The order of the low levels of Be₂H⁷⁺ (line, R = 0.5 bohr)

Two electrons move in the continuum around fixed nuclei: Be(1), H and Be(2) lie on a line in that order, with spacing R, where R = 0.5. In atomic units Ĥ = h₁ + h₂ + 1/r₁₂, with h = −∇²/2 − 4/r_Be(1) − 1/r_H − 4/r_Be(2). Energies omit the nuclear repulsion, 2·4/0.5 + 16/1 = 32. The point group is D∞h, of whose rotations about the z axis only multiples of 45° are used to sort the states. Levels are numbered 1¹Σg⁺, 2¹Σg⁺, … in each sector. How much of their order can be proved?

Bounds are rounded outwards (lower ones down, upper ones up). Gaps come from the printed numbers.

The states of h below −2.04 are counted by the eigenvalues above 1 of its Birman–Schwinger kernel. Expanding that in 1950 Sturmians, with a bound on the rest, shows that eigenvalue number 30 is at most 0.974, so there are only 29: 5×σg + 4×σu + 4×πu + 2×πg + 2×δg + δu + φu. Gaussian orbitals |i⟩ approximate those, and 2×σg + πg + σu + πu more allow for correlation. Bounds on their residuals prove h ≥ Σ eᵢ|i⟩⟨i| − 2.04(1 − P), where P projects on all 36. These are the main ones used below, with their radius about the centre of charge, their mean inverse distance from each kind of centre (which shows where they sit) and their e:

orbital | √⟨r²⟩ | ⟨1/r_Be(1)⟩ | ⟨1/r_H⟩ | e
1σg | 0.550 | 2.47 | 2.45 | −15.060
1σu | 0.640 | 2.73 | 1.85 | −12.948
1πu | 0.899 | 1.23 | 1.41 | −6.960
2σg | 0.919 | 1.57 | 1.84 | −6.222
3σg | 1.2 | 1.07 | 1.03 | −5.596
2σu | 1.5 | 0.97 | 0.85 | −4.744
1πg | 1.2 | 1.02 | 0.99 | −4.636
1δg | 1.5 | 0.77 | 0.82 | −3.896
2πu | 1.9 | 0.67 | 0.74 | −3.510

Without repulsion a configuration has its bare energy, the sum of its e. A state with an electron outside P is only known to lie above −15.060 − 2.04 = −17.100, a ceiling on every bound from these orbitals. Bazley's projection restores part of the repulsion: by Cauchy–Schwarz, 1/r₁₂ is at least the operator that is (Q r₁₂ Q)⁻¹ on a set Q of configurations and 0 elsewhere, so that replacement lowers every level. Here Q holds all 1296 products, and the true Ĥ in the same space gives upper bounds (36 s). Each gap is relative to the level's distance below the one-electron ion at −15.059.

level | leading configuration (uncertified) | its bare energy | lower | upper | gap
1¹Σg⁺ | (1σg)² 97% | −15.060 − 15.060 = −30.120 | −28.440 | −28.354 | 0.65%
1³Σu⁺ | 1σg 1σu over 99% | −15.060 − 12.948 = −28.008 | −26.919 | −26.904 | 0.13%
1¹Σu⁺ | 1σg 1σu 99% | −15.060 − 12.948 = −28.008 | −25.780 | −25.524 | 2.4%
2¹Σg⁺ | (1σu)² 95% | −12.948 − 12.948 = −25.896 | −24.175 | −23.986 | 2.1%
1³Πu | 1σg 1πu 99% | −15.060 − 6.960 = −22.020 | −20.944 | −20.916 | 0.48%
1¹Πu | 1σg 1πu 98% | −15.060 − 6.960 = −22.020 | −20.789 | −20.714 | 1.3%
1³Σg⁺ | 1σg 2σg 92% | −15.060 − 6.222 = −21.282 | −20.171 | −20.115 | 1.1%
3¹Σg⁺ | 1σg 2σg 62% | −15.060 − 6.222 = −21.282 | −19.957 | −19.819 | 2.9%
2³Σg⁺ | 1σg 3σg 93% | −15.060 − 5.596 = −20.656 | −19.784 | −19.753 | 0.66%
4¹Σg⁺ | 1σg 3σg 62% | −15.060 − 5.596 = −20.656 | −19.702 | −19.571 | 2.9%
2³Σu⁺ | 1σg 2σu 97% | −15.060 − 4.744 = −19.804 | −19.054 | −19.037 | 0.43%
2¹Σu⁺ | 1σg 2σu 94% | −15.060 − 4.744 = −19.804 | −19.016 | −18.976 | 1.0%
1¹Πg | 1σu 1πu 49% | −12.948 − 6.960 = −19.908 | −19.001 | −18.981 | 0.51%
1³Πg | 1σu 1πu 53% | −12.948 − 6.960 = −19.908 | −18.953 | −18.926 | 0.70%
2³Πg | 1σg 1πg 52% | −15.060 − 4.636 = −19.696 | −18.702 | −18.657 | 1.3%
2¹Πg | 1σu 1πu 48% | −12.948 − 6.960 = −19.908 | −18.570 | −18.466 | 3.1%
1³Δg | 1σg 1δg 98% | −15.060 − 3.896 = −18.956 | −18.247 | −18.196 | 1.6%
1¹Δg | 1σg 1δg 98% | −15.060 − 3.896 = −18.956 | −18.243 | −18.185 | 1.9%
3³Σu⁺ | 1σu 2σg 97% | −12.948 − 6.222 = −19.170 | −18.088 | −18.020 | 2.3%
2³Πu | 1σg 2πu 97% | −15.060 − 3.510 = −18.570 | −17.957 | −17.936 | 0.73%
2¹Πu | 1σg 2πu 95% | −15.060 − 3.510 = −18.570 | −17.924 | −17.886 | 1.3%
3¹Σu⁺ | 1σu 2σg 61% | −12.948 − 6.222 = −19.170 | −17.892 | −17.764 | 4.7%

The same calculation puts every other level at −17.700 or above, so exactly 7·1 + 5·2 + 5·3 + 5·6 = 62 states lie lower, counting each level's spin and spatial degeneracy. The proved order is 1¹Σg⁺ < 1³Σu⁺ < 1¹Σu⁺ < 2¹Σg⁺ < 1³Πu < 1¹Πu < 1³Σg⁺ < 3¹Σg⁺ < 2³Σg⁺ < 4¹Σg⁺ < 2³Σu⁺ < {2¹Σu⁺, 1¹Πg} < 1³Πg < 2³Πg < 2¹Πg < {1³Δg, 1¹Δg} < 3³Σu⁺ < 2³Πu < {2¹Πu, 3¹Σu⁺}, with overlapping enclosures in braces. Repulsion puts 2³Πu below 3¹Σu⁺, although 1σg 2πu starts 0.600 above 1σu 2σg.

Separate Temple–Lehmann bounds with correlated Gaussians narrow 1¹Σg⁺ to [−28.3591170, −28.3591014], 1³Σu⁺ to [−26.9050775, −26.9050551], 1¹Σu⁺ to [−25.54222966, −25.54222044] and 2¹Σg⁺ to [−23.999839, −23.999788].

Where one configuration makes up at least half of both a triplet and a singlet of the same symmetry, the best of these enclosures test Hund's rule. The means are those of the pure configuration in each spin:

configuration | levels | ⟨r₁₂⟩ | ⟨1/r₁₂⟩ | singlet − triplet | lower level
1σg 1σu | 1³Σu⁺, 1¹Σu⁺ | 0.999, 0.520 | 1.11, 2.60 | [1.36282544, 1.36285706] | triplet
1σg 1πu | 1³Πu, 1¹Πu | 1.03, 0.927 | 1.13, 1.38 | [0.127, 0.230] | triplet
1σg 2σg | 1³Σg⁺, 3¹Σg⁺ | 0.986, 0.933 | 1.23, 1.62 | [0.158, 0.352] | triplet
1σg 3σg | 2³Σg⁺, 4¹Σg⁺ | 1.28, 1.26 | 0.902, 1.04 | [0.051, 0.213] | triplet
1σg 2σu | 2³Σu⁺, 2¹Σu⁺ | 1.49, 1.48 | 0.802, 0.905 | [0.021, 0.078] | triplet
1σg 1δg | 1³Δg, 1¹Δg | 1.48, 1.48 | 0.782, 0.799 | [−0.047, 0.062] | undecided
1σu 2σg | 3³Σu⁺, 3¹Σu⁺ | 1.10, 0.890 | 1.17, 1.60 | [0.128, 0.324] | triplet
1σg 2πu | 2³Πu, 2¹Πu | 1.88, 1.86 | 0.652, 0.711 | [0.012, 0.071] | triplet